Ising model on the centred rectangular lattice, with J₁, J₂, Y and h

The infinite centred rectangular lattice consists of the integer points (x, y) with x + y even, with metric R² = x² + 2y². Each site has a spin σ = ±1, and H = Σ J σᵢσⱼ + Σ Y σᵢσⱼσₖσₗ − Σ h σᵢ, counting each pair once, with couplings labelled by symmetry class. Y acts on every image of the rhombus (1,−1), (0,0), (2,0), (1,1) (1 per site).

class | R² | example | pairs per site
1 | 3 | (0,0) to (1,1) | 2
2 | 4 | (0,0) to (2,0) | 1

Bound the ground-state energy per site, E₀, for (J₁, J₂, Y, h) = (3, 1, 1, 12), (3, −1, 1, 11), (8, 9, −2, 1), (−4, 2, −1, 1) and (4, −2, 1, 2).

With spatial averages M = ⟨σ⟩, C = ⟨σᵢσⱼ⟩ and U = ⟨σᵢσⱼσₖσₗ⟩, the energy per site is E = 2J₁C₁ + J₂C₂ + YU − hM. An inequality that holds in every state of a small cluster can be averaged over all the cluster's symmetry images. That makes it a linear constraint on these moments in any configuration, periodic or not. Below, a, b, c, … are the values on a cluster's sites, in order, and brackets give the classes of their pairs. Each step adds a constraint that the last optimum violates, and minimizes E again. The steps were picked from a wider search, with the final certificate known.

For (3, 1, 1, 12), E = −12M + 6C₁ + C₂ + U. Term by term, E ≥ −20 at the moments (M, C₁, C₂, U) = (1, −1, −1, −1).
On the pair a (0,0), b (1,1) [in class 1], L₁ = ⟨(1−a)(1−b)⟩ = 1 − 2M + C₁ ≥ 0. It was −2 at the last optimum; now linear programming gives E ≥ −8 at (1, 1, −1, −1).
On (0,0), (2,0) [in class 2], L₂ = ⟨(1−a)(1−b)⟩ = 1 − 2M + C₂ ≥ 0. It was −2, but (0, −1, −1, −1) still reaches −8.
On the triangle a (0,0), b (2,0), c (1,1) [ac, bc in class 1; ab in 2], ⟨(a+b+c)²⟩ = 3 + 4C₁ + 2C₂ ≥ 1, as the sum is odd, so L₃ = 1 + 2C₁ + C₂ ≥ 0. It was −2; now E ≥ −22/3 at (1/3, −1/3, −1/3, −1).
On the rhombus a (1,−1), b (0,0), c (2,0), d (1,1), add these lines, whose means follow the arrows:
  ab + ac + bd + cd → 4C₁
  2abcd → 2U
Over 2⁴ states the least sum is −2, so L₄ = 1 + 2C₁ + U ≥ 0. It was −2/3; now E ≥ −7 at (1/2, 0, 0, −1).
The certificate is E + 7 = 5L₁ + L₂ + (1/2)L₄ + (1/2)(1 + U), in which no term is negative. From above, a search of periodic cells suggests σ = −1 only at (0,0), with periods (2,2), (2,−2) (4-site cell). Per cell 4 of 8 and 2 of 4 pairs are antiparallel, which matches the optimum, so E₀ = −7.
Relative to the ordering energy (a uniformly random configuration’s energy minus this one’s), 7, the gap went 186%, 14%, 14%, 4.8%, 0, and dropping one constraint reopens it to 129% (L₁), 14% (L₂) or 4.8% (L₄). For general couplings the multipliers are (h − 2J₂)/2 on L₁, J₂ on L₂, (4J₁ + 2J₂ − h)/4 on L₄ and (4Y + h − 4J₁ − 2J₂)/4 on (1 + U). Varying h alone, the proof holds for 10 ≤ h ≤ 14. Below 10 the structure is beaten by σ = −1 only where x ≡ 0 mod 3 (3-site cell), with moments (1/3, −1/3, −1/3, −1/3).

For (3, −1, 1, 11), E = −11M + 6C₁ − C₂ + U. With L₁ to L₄, E ≥ −15/2 at (1/2, 0, 1, −1).
On the sites of L₄, add:
  −(a + d) → −2M
  −bc → −C₂
  abcd → U
Over 2⁴ states the least sum is −2, so L₅ = 2 − 2M − C₂ + U ≥ 0. It was −1; now E ≥ −7 at (1/3, −1/3, 1, −1/3).
The certificate is E + 7 = 5L₁ + (1/2)L₄ + (1/2)L₅ + (1/2)(1 − C₂). Take σ = −1 only where y ≡ 0 mod 3 (3-site cell). Per cell 4 of 6 and 0 of 3 pairs are antiparallel, which matches the optimum, so E₀ = −7.
Relative to the ordering energy, 7, the gap went 7.1%, 0, and dropping one constraint reopens it to 143% (L₁), 14% (L₄) or 7.1% (L₅). The simpler choice of σ = −1 only where x ≡ 0 mod 2 (2-site cell) has moments (0, −1, 1, 1), so the certificate's nonzero term is L₅ = 2, and it lies (1/2)·2 = 1 above the lower bound.

For (8, 9, −2, 1), E = −M + 16C₁ + 9C₂ − 2U. With L₁ to L₅, E ≥ −11 at (0, 0, −1, 1).
The certificate is E + 11 = (1/2)L₂ + 8L₃ + (1/2)(1 + C₂) + 2(1 − U). Take σ = −1 only where x − y ≡ 0 mod 4 (2-site cell). Per cell 2 of 4 and 2 of 2 pairs are antiparallel, which matches the optimum, so E₀ = −11.
Relative to the ordering energy, 11, dropping one constraint reopens the gap to 4.5% (L₂) or 145% (L₃). For general couplings the multipliers are h/2 on L₂, J₁ on L₃, (2J₂ − 2J₁ − h)/2 on (1 + C₂) and −Y on (1 − U). Varying h alone, the proof holds for 0 ≤ h ≤ 2.

For (−4, 2, −1, 1), E = −M − 8C₁ + 2C₂ − U. With L₁ to L₅, E ≥ −11 at (0, 1, −1, 1).
On the sites of L₃, (a+b−c)² ≥ 1 gives L₆ = 1 − 2C₁ + C₂ ≥ 0. It was −2; now E ≥ −8 at (1, 1, 1, 1).
The certificate is E + 8 = (1/2)L₂ + (3/2)L₆ + 5(1 − C₁) + (1 − U). Take σ = +1 everywhere. Per cell 0 of 2 and 0 of 1 pairs are antiparallel, which matches the optimum, so E₀ = −8.
Relative to the ordering energy, 8, the gap went 38%, 0, and dropping one constraint reopens it to 38% (L₆). Dropping just L₂ costs nothing. As C₂ = 1 + L₆ − 2(1 − C₁), and C₂ ≤ 1 always, any configuration within ε of E₀ has 1 − (2/5)ε ≤ C₂ ≤ 1.

For (4, −2, 1, 2), E = −2M + 8C₁ − 2C₂ + U. With L₁ to L₆, E ≥ −9 at (0, −1, 1, 1).
The certificate is E + 9 = L₁ + L₄ + 5(1 + C₁) + 2(1 − C₂). Take σ = −1 only where x ≡ 0 mod 2 (2-site cell). Per cell 4 of 4 and 0 of 2 pairs are antiparallel, which matches the optimum, so E₀ = −9.
Relative to the ordering energy, 9, dropping one constraint reopens the gap to 22% (L₁) or 22% (L₄). As M = −(1/2)L₁ + (1/2)(1 + C₁), any configuration within ε of E₀ has −(1/2)ε ≤ M ≤ (1/10)ε.

The searches whose results were kept took 0.4 s.